Euler–Rayleigh sums for a confined well in three dimensions

(a) A particle in three dimensions is kept in r < 1, with ∂ψ/∂n = −ψ at r = 1. It has H = p² − λv, with ħ = 1 and v = 1/r. Enclose the coupling λ₁ above which it has a negative level with angular momentum ℓ = 1. Also bound the next such coupling λ₂ with the same symmetry.
(b) As in (a), with ℓ = 2.

Bounds are rounded outwards (lower ones down, upper ones up). Gaps and percentages come from the rounded numbers as printed.

(a) Writing ψ = rYf(r), with Y a spherical harmonic, makes f a radial function in 5 dimensions, with ∇²f = f″ + 4f′/r and weight r⁴. The wall sets f′(1) = −2f(1). The regular solution of −∇²f = λvf is Σ(−λ)ᵏfₖ, with f₀ = 1, and each rⁿ in vfₖ puts rⁿ⁺²/((n + 2)(n + 5)) into fₖ₊₁. With cₖ = fₖ(1) + fₖ′(1)/2, Σ(−λ)ᵏcₖ is entire of order ½ and equals Π(1 − λ/λⱼ). Newton's identities give sₖ = Σλⱼ⁻ᵏ, and sₖ^(−1/k) < λ₁ < sₖ₋₁/sₖ.

Order 1:
  f₁ = r/4
  c₁ = 3/8
  s₁ = c₁ = 3/8
so λ₁ ≥ 2.66.

Order 2:
  f₂ = r²/40
  c₂ = 1/20
  s₂ = c₁s₁ − 2c₂ = 9/64 − 1/10 = 13/320
so λ₁ ≥ 4.96 and λ₁ ≤ 9.24.

Order 3:
  f₃ = r³/720
  c₃ = 1/288
  s₃ = c₁s₂ − c₂s₁ + 3c₃ = 39/2560 − 3/160 + 1/96 = 53/7680
so λ₁ ≥ 5.252 and λ₁ ≤ 5.887.

Order 4:
  f₄ = r⁴/20160
  c₄ = 1/6720
  s₄ = c₁s₃ − c₂s₂ + c₃s₁ − 4c₄ = 53/20480 − 13/6400 + 1/768 − 1/1680 = 2717/2150400
so λ₁ ≥ 5.304 and λ₁ ≤ 5.462.

Order 5:
  f₅ = r⁵/806400
  c₅ = 1/230400
  s₅ = c₁s₄ − c₂s₃ + c₃s₂ − c₄s₁ + 5c₅ = 2717/5734400 − 53/153600 + 13/92160 − 1/17920 + 1/46080 = 811/3440640
so λ₁ ≥ 5.3152 and λ₁ ≤ 5.3603.

So 5.3152 ≤ λ₁ ≤ 5.3603, a gap of 0.85% of λ₁ itself. Numerically (uncertified) λ₁ ≈ 5.31893. On the same scale the lower bounds 2.6600, 4.9600, 5.2520, 5.3040 and 5.3152 miss it by 50%, 6.7%, 1.3%, 0.28% and 0.070%, and the upper bounds 9.2400, 5.8870, 5.4620 and 5.3603 by 74%, 11%, 2.7% and 0.78%.

Removing the first term from s₃, which works best, gives λ₂ ≥ (53/7680 − 1/5.3603³)^(−1/3) ≥ 13.4, against about 16.6 (uncertified).

(b) Writing ψ = r²Yf(r), with Y a spherical harmonic, makes f a radial function in 7 dimensions, with ∇²f = f″ + 6f′/r and weight r⁶. The wall sets f′(1) = −3f(1). The regular solution of −∇²f = λvf is Σ(−λ)ᵏfₖ, with f₀ = 1, and each rⁿ in vfₖ puts rⁿ⁺²/((n + 2)(n + 7)) into fₖ₊₁. With cₖ = fₖ(1) + fₖ′(1)/3, Σ(−λ)ᵏcₖ is entire of order ½ and equals Π(1 − λ/λⱼ).

Order 1:
  f₁ = r/6
  c₁ = 2/9
  s₁ = c₁ = 2/9
so λ₁ ≥ 4.5.

Order 2:
  f₂ = r²/84
  c₂ = 5/252
  s₂ = c₁s₁ − 2c₂ = 4/81 − 5/126 = 11/1134
so λ₁ ≥ 10.1 and λ₁ ≤ 23.

Order 3:
  f₃ = r³/2016
  c₃ = 1/1008
  s₃ = c₁s₂ − c₂s₁ + 3c₃ = 11/5103 − 5/1134 + 1/336 = 59/81648
so λ₁ ≥ 11.14 and λ₁ ≤ 13.43.

Order 4:
  f₄ = r⁴/72576
  c₄ = 1/31104
  s₄ = c₁s₃ − c₂s₂ + c₃s₁ − 4c₄ = 59/367416 − 55/285768 + 1/4536 − 1/7776 = 617/10287648
so λ₁ ≥ 11.363 and λ₁ ≤ 12.049.

Order 5:
  f₅ = r⁵/3628800
  c₅ = 1/1360800
  s₅ = c₁s₄ − c₂s₃ + c₃s₂ − c₄s₁ + 5c₅ = 617/46294416 − 295/20575296 + 11/1143072 − 1/139968 + 1/272160 = 2381/462944160
so λ₁ ≥ 11.422 and λ₁ ≤ 11.662.

So 11.422 ≤ λ₁ ≤ 11.662, a gap of 2.1% of λ₁ itself. Numerically (uncertified) λ₁ ≈ 11.4486. On the same scale the lower bounds 4.500, 10.100, 11.140, 11.363 and 11.422 miss it by 61%, 12%, 2.7%, 0.75% and 0.23%, and the upper bounds 23.000, 13.430, 12.049 and 11.662 by 101%, 17%, 5.2% and 1.9%.

Removing the first term from s₃, which works best, gives λ₂ ≥ (59/81648 − 1/11.662³)^(−1/3) ≥ 22.1, against about 28.3 (uncertified).